The best order of 6 unequal inverse-square repellers in a linear harmonic trap

6 classical particles move on the x axis: 1 of kind A (charge q = 3, trap energy 0.5x²), 4 of kind B (charge q = 3, trap energy x²) and 1 of kind C (charge q = 4, trap energy 0.5x²). A pair at distance r adds qq′/r². Find the order in the ground state, and enclose its energy E₀.

Bounds, including the cost of other orders, are rounded outwards (lower ones down, upper ones up), and the closest rival's energy down and its slack up. Percentages come from the printed bounds.

Clusters first. Write each trap energy as kx²/2. The k total 10, so Lagrange's identity bounds the trap energy below by Σ_pairs kk′r²/20, and each pair can be minimized alone.
pair | number | energy | best r | minimum
AB | 4 | (1/10)r² + 9/r² | 3.08 | 1.8974
AC | 1 | (1/20)r² + 12/r² | 3.936 | 1.5492
BB | 6 | (1/5)r² + 9/r² | 2.59 | 2.6833
BC | 4 | (1/10)r² + 12/r² | 3.31 | 2.1909
So E₀ ≥ 34.00. The sum of a triple's three such pair energies has the minimum (certified as below) ABB 7.505 (×6), ABC 6.181 (×4), BBB 9.859 (×4), BBC 8.101 (×6). Each pair lies in 4 triples, and dividing the total by 4 gives E₀ ≥ 39.44. The 15 clusters of 4, divided by 6, give 44.04. The 6 clusters of 5, divided by 4, give 48.09.

In a fixed order each pair energy is convex in x′ − x, so it lies above its tangent at trial positions, a constant force 2qq′/r³. The particles then decouple. With G the net force on one from the others, minimizing kx²/2 − Gx gives E ≥ E_trial − Σ (kx − G)²/(2k) for that whole order. Take ABBBBC at −3.9, −2.1, −0.7, 0.7, 2.1, 4.1. For each later particle, a row gives the distance, the pair energy and the force on that particle.
A₁ | 1.8, 2.778, 3.086 | 3.2, 0.879, 0.549 | 4.6, 0.425, 0.185 | 6, 0.25, 0.083 | 8, 0.188, 0.047
B₂ | 1.4, 4.592, 6.56 | 2.8, 1.148, 0.82 | 4.2, 0.51, 0.243 | 6.2, 0.312, 0.101
B₃ | 1.4, 4.592, 6.56 | 2.8, 1.148, 0.82 | 4.8, 0.521, 0.217
B₄ | 1.4, 4.592, 6.56 | 3.4, 1.038, 0.611
B₅ | 2, 3, 3
particle | G | kx | slack
A₁ | −3.95 | −3.9 | 0.0013
B₂ | −4.638 | −4.2 | 0.048
B₃ | −0.488 | −1.4 | 0.21
B₄ | 0.394 | 1.4 | 0.25
B₅ | 4.706 | 4.2 | 0.064
C₆ | 3.976 | 4.1 | 0.0077
The rows' pair energies sum to 4.52 + 6.562 + 6.261 + 5.63 + 3, and the trap adds 25.810. The minimum for ABBBBC is therefore in [51.20, 51.79].

trial for ABBBBC | lower | upper | gap/E₀
equal spacing 1.6 from −4, matched to the equilibrium | 35 | 54 | 37%
equilibrium rounded to 0.1 | 51.20 | 51.79 | 1.1%
equilibrium rounded to 0.01 | 51.735 | 51.759 | 0.046%
equilibrium rounded to 0.001 | 51.75705 | 51.75719 | 0.00027%
Measured from the final upper bound, the cluster bounds leave 34%, 24%, 15% and 7.1%.

The closest rival, BBBBAC, taken at −3.1, −1.6, −0.2, 1.2, 2.7, 4.6, has the unbalanced forces −0.243, 0.826, 0.183, −0.738, 0.191, −0.12, so it can't go below its energy less its slack, 54.985 − 0.356 = 54.629. Certifying all 15 orders (up to reflection) at their equilibria, in interval arithmetic, took 0.03 s.
rank | order | spacings | E, at least
1 | ABBBBC | 1.80, 1.43, 1.37, 1.43, 1.98 | 51.75717
2 | BBBBAC | 1.53, 1.37, 1.37, 1.51, 1.88 | 54.96
3 | ACBBBB | 1.83, 1.64, 1.36, 1.37, 1.53 | 56.24
4 | BABBBC | 1.46, 1.40, 1.35, 1.42, 1.97 | 56.35
5 | BBBABC | 1.51, 1.36, 1.34, 1.38, 1.94 | 57.60
6 | BBABBC | 1.50, 1.33, 1.33, 1.40, 1.96 | 57.99
7 | ABBBCB | 1.79, 1.41, 1.34, 1.52, 1.57 | 58.29
8 | ABCBBB | 1.76, 1.48, 1.45, 1.35, 1.51 | 60.01
9 | ABBCBB | 1.77, 1.40, 1.43, 1.44, 1.49 | 60.60
10 | BABBCB | 1.45, 1.39, 1.33, 1.51, 1.56 | 63.04
11 | BBBACB | 1.50, 1.34, 1.32, 1.47, 1.53 | 64.65
12 | BBABCB | 1.48, 1.32, 1.31, 1.50, 1.54 | 64.83
13 | BACBBB | 1.42, 1.46, 1.43, 1.34, 1.50 | 65.14
14 | BABCBB | 1.43, 1.38, 1.42, 1.42, 1.48 | 65.51
15 | BBACBB | 1.47, 1.30, 1.40, 1.41, 1.47 | 67.48
The first equilibrium's energy is at most 51.75718. So 51.75717 ≤ E₀ ≤ 51.75718, and the ground state is ABBBBC. Any inequivalent order costs at least 3.2 more, about 6.2% of E₀.